Two-dimensional H in a harmonic well, odd in z: finding a lower bound with a short, complete proof

An electron moves in the xz plane at distance r from a charge 1 fixed at the origin, and at distance ρ from the z axis. A harmonic trap centred on the origin has frequency 2.5 along z and 0 across. E is the lowest level that is odd in z. In atomic units
  H = −∇²/2 + V, with V = 25z²/8 − 1/r.
A large variational calculation gives a computed E, which guides the searches but is not used in the proofs. The task is to prove a lower bound without a basis set, and to find an upper bound.

The configurations are 0 ≤ ρ ≤ r, and V = −1/r + 25r²/8 − 25ρ²/8. The lowest state is unique and has no nodes beyond those that its symmetry forces, so it is χ times a function of r and ρ², where χ = z. As ∇²χ = 0, ∇²(χf) = χΔf, where Δf = ∇²f + 2∇χ·∇f/χ. Then, off the axis,
  |∇r|² = 1, |∇ρ|² = 1, ∇r·∇ρ = ρ/r, Δr = 3/r, Δρ = 0.

The local energy of φ = χ exp(−S) is
  W = Hφ/φ = V + ΔS/2 − |∇S|²/2.
For any state ψ of this form, integration by parts gives ⟨ψ|H − W|ψ⟩ = ∫|∇ψ − ψ∇φ/φ|²/2 ≥ 0, so E ≥ inf W (Barta's inequality). Here S must be finite inside the region. It may have cusps, but no kink across a line, which would add a delta function to W. To be checked by hand, the proof must be short, so allow at most 20 terms in the numerator of W minus a constant, as one fraction in r and ρ. Limits are for ε → 0⁺. Proved bounds are rounded outwards, the window comes from the printed bounds, and its percentage is rounded up.

A beam search adds simple terms to S one at a time, within that limit, with constants sized from the variational calculation. At each step it keeps up to three forms of S, judged by their gap to the computed E and the length of the numerator, and in all it tries about 110. The steps below retrace the winning form, and show in hindsight that all but the last fall short of the final bound. Each new term is compared with others that are picked afterwards, from those that do clearly worse, or from the best few of those that are too long for the search.

Start with S = αr, for which
  W = (3α − 2)/(2r) − α²/2 + 25r²/8 − 25ρ²/8.
A search over simple configurations finds one that bounds inf W from above.
  At r = 1/ε, ρ = 1/ε (far away, perpendicular to the axis), W tends to W₁ = −α²/2.
So inf W ≤ W₁ = −α²/2. Whatever the coefficients, that is at most 0.

Some candidates for a term βf, with all the coefficients optimized (computed):
  f | terms in the numerator | best β | inf W
  r/(1 + ρ²) | 19 | 2.5 | −0.09
  ρ⁴/(2 + r)² | 27 | no gain (meaning under about 1% of what is left to gain)
  r² − ρ² | 6 | 1.0 | 2.40
  ln(1 + r² − ρ²) | 16 | 0.98 | 1.95
  ρ⁴/(1 + r)³ | 32 | −3.5 | 0.00
The winning form has f = r² − ρ², for which Δf = 6, so that S = αr + β(r² − ρ²) and
  W = (3α − 2)/(2r) + 3β + 25r²/8 − (16β² + 25)ρ²/8 − (α + 2βr)²/2 + 2βρ²(α + 2βr)/r.
A search over simple configurations finds one that bounds inf W from above.
  At r = 0.75, ρ = 0.25 (at 19° to the axis), W is W₁ = −α²/2 − 4αβ/3 − β² + 2α + 3β + 11/48.
So inf W ≤ W₁ = 119/48 − (3α + 4β − 6)²/18 − (2β − 3)²/36. Whatever the coefficients, that is at most 2.48.

Some candidates for a term γf, with all the coefficients optimized (computed):
  f | terms in the numerator | best γ | inf W
  (r² − ρ²)²/r² | 12 | −0.11 | 2.49
  ln(1 + r² − ρ²) | 20 | −0.24 | 2.50
  rρ²/(0.5 + r) | 17 | no gain
  rρ²/(0.5 + r²) | 29 | 0.27 | 2.57
  r² | 6 | no gain
  ln(1 + ρ²) | 14 | 0.23 | 2.60
  r(r² − ρ²)/(1 + r) | 17 | 0.57 | 2.61
The winning form has f = r(r² − ρ²)/(1 + r), for which Δf = (13r² − 7ρ² + 17r³ − 5rρ² + 6r⁴)/(r(1 + r)³), so that S = αr + β(r² − ρ²) + γr(r² − ρ²)/(1 + r).
A search over simple configurations finds a few that bound inf W from above.
  At r = 0.5, ρ = 0.5 (perpendicular to the axis), W is W₁ = −α²/2 + 3α + 3β + γ − 2.
  At r = 0.5, ρ = 0 (along the axis), W is W₂ = −α²/2 − αβ − 4αγ/9 − β²/2 − 4βγ/9 − 8γ²/81 + 3α + 3β + 46γ/27 − 39/32.
  At r = 1, ρ = 0 (along the axis), W is W₃ = −α²/2 − 2αβ − 5αγ/4 − 2β² − 5βγ/2 − 25γ²/32 + 3α/2 + 3β + 9γ/4 + 17/8.
  At r = 1, ρ = 1 (perpendicular to the axis), W is W₄ = −α²/2 + 3α/2 + 3β + 3γ/2 − 1.
So inf W ≤ 2W₁/15 + 2W₂/15 + W₃/2 + 7W₄/30 = −α²/2 − 17αβ/15 − 739αγ/1080 − 16β²/15 − 707βγ/540 − 31399γ²/77760 + 19α/10 + 3β + 5947γ/3240 + 2/5, which is concave. Whatever the coefficients, that is at most 2.629.

Some candidates for a term δf, with all the coefficients optimized (computed):
  f | terms in the numerator | best δ | inf W
  ρ² | 17 | no gain
  ln(1 + r) | 17 | −0.50 | 2.654
  r/(1 + ρ²) | 49 | −0.13 | 2.679
  ln(1 + ρ²) | 33 | 0.17 | 2.666
  r² | 17 | no gain
The winning form has f = ln(1 + r), for which Δf = 3/(r(1 + r)) − 1/(1 + r)², so that S = αr + β(r² − ρ²) + γr(r² − ρ²)/(1 + r) + δ ln(1 + r).
The optimum has α ≈ 1.17, β ≈ 0.631, γ ≈ 0.495 and δ ≈ −0.504. To leave room to round the coefficients, aim for E ≥ 2.65. No short proof of that is found, so settle for E ≥ 2.63.

Round the coefficients to fractions one at a time, optimizing the rest again. Repeat with larger denominators, and keep the shortest proof found. With S = 7r/6 + 5(r² − ρ²)/8 + r(r² − ρ²)/(2(1 + r)) − ln(1 + r)/2,
  ∂S/∂r = 7/6 + 5r/4 + (r² − ρ²)/(2(1 + r)) − 1/(2(1 + r)) + r²/(1 + r) − r(r² − ρ²)/(2(1 + r)²) = (8 + 37r + 62r² − 6ρ² + 27r³)/(12(1 + r)²)
  ∂S/∂ρ = −5ρ/4 − rρ/(1 + r) = −ρ(5 + 9r)/(4(1 + r))
  ΔS = (8 + 47r + 109r² − 14ρ² + 93r³ − 10rρ² + 27r⁴)/(4r(1 + r)³)
Multiply W − 2.63 by D = 7200r(1 + r)⁴, which is positive, one part at a time:
  D(V − 2.63) = −7200 − 47736r − 118944r² − 119916r³ − 22500rρ² + 7056r⁴ − 90000r²ρ² + 116064r⁵ − 135000r³ρ² + 90000r⁶ − 90000r⁴ρ² + 22500r⁷ − 22500r⁵ρ²
  DΔS/2 = 7200 + 49500r + 140400r² − 12600ρ² + 181800r³ − 21600rρ² + 108000r⁴ − 9000r²ρ² + 24300r⁵
  D|∇S|²/2 = 25r(8 + 37r + 62r² − 6ρ² + 27r³)² − 150ρ²(1 + r)(5 + 9r)(8 + 37r + 62r² − 6ρ² + 27r³) + 225rρ²(1 + r)²(5 + 9r)²
    = 1600r + 14800r² − 6000ρ² + 59025r³ − 41325rρ² + 125500r⁴ − 114600r²ρ² + 4500ρ⁴ + 146050r⁵ − 154650r³ρ² + 13500rρ⁴ + 83700r⁶ − 91800r⁴ρ² + 8100r²ρ⁴ + 18225r⁷ − 18225r⁵ρ²
  N = D(W − 2.63) = 164r + 6656r² − 6600ρ² + 2859r³ − 2775rρ² − 10444r⁴ + 15600r²ρ² − 4500ρ⁴ − 5686r⁵ + 19650r³ρ² − 13500rρ⁴ + 6300r⁶ + 1800r⁴ρ² − 8100r²ρ⁴ + 4275r⁷ − 4275r⁵ρ²
Take out factors that can't be negative in any configuration:
  N = (1 − r²)²(5222 + 2843r)(r² − ρ²) + 2(689 + 2250ρ² + 6750rρ² + 539r⁴ + 4050r²ρ² + 716r⁵)(r² − ρ²) + 164r + 56r² + 16r³ + 68rρ² + 656r²ρ² + 464r³ρ²
In the final forms, every term is a product of squares and of factors that are nonnegative in the allowed ranges, so W ≥ 2.63 everywhere, and E ≥ 2.63.

For an upper bound, try ψ = χP exp(−S), with S = αr and P a polynomial. With the parameters optimized (computed), a constant polynomial gives 3.3143. Add up to three more terms, one at a time, for as long as each closes at least 5% of the gap to the computed E and leaves the working short.
For the first of them, eight candidates are tried. The best, and a few of those that do clearly worse, would give:
  r²: 2.9719
  r⁴: 3.2219
  rρ²: 3.3096
  ρ⁴: 3.3079
Keep r².
The other seven are tried for the next term, and are listed in the same way:
  ρ⁴: 2.7929
  r² − ρ²: 2.9061
  ρ²: 2.9061
Keep ρ⁴.
The other six are tried for the next term, and are listed in the same way:
  r: 2.7876
  r⁴: 2.7646
  rρ²: 2.7907
  ρ²: 2.7927
Keep r⁴.

Take S = 4r and P = 2 + 15r² + 18ρ⁴ − 3r⁴. By the variational principle E ≤ ⟨WP² + |∇P|²/2⟩/⟨P²⟩, where ⟨X⟩ is the mean of X with weight |χ|² exp(−2S). Here
  W = V + ΔS/2 − |∇S|²/2 = 5/r − 8 + 25r²/8 − 25ρ²/8
  P² = 4 + 60r² + 213r⁴ + 72ρ⁴ − 90r⁶ + 540r²ρ⁴ + 9r⁸ − 108r⁴ρ⁴ + 324ρ⁸
  |∇P|²/2 = 450r² − 360r⁴ + 2160ρ⁴ + 72r⁶ − 864r²ρ⁴ + 2592ρ⁶
Averaged over directions with weight |χ|², ρ² → r²/4, ρ⁴ → r⁴/8, ρ⁶ → 5r⁶/64, ρ⁸ → 7r⁸/128 and ρ¹⁰ → 21r¹⁰/512. The radial integral has the weight r³, with r from 0 to ∞. Every integrand is then a polynomial times an exponential, and ∫rⁿ exp(−kr) = n!/kⁿ⁺¹.
With the exact means, ⟨P²⟩ ≈ 68.3280 and ⟨WP² + |∇P|²/2⟩ ≈ 189.014, which proves E ≤ 2.7663.

Together, 2.63 ≤ E ≤ 2.7663, a window of 0.1363. The continuum for this symmetry starts at 3.75, so the state is bound, and the window is at most 14% of its binding energy.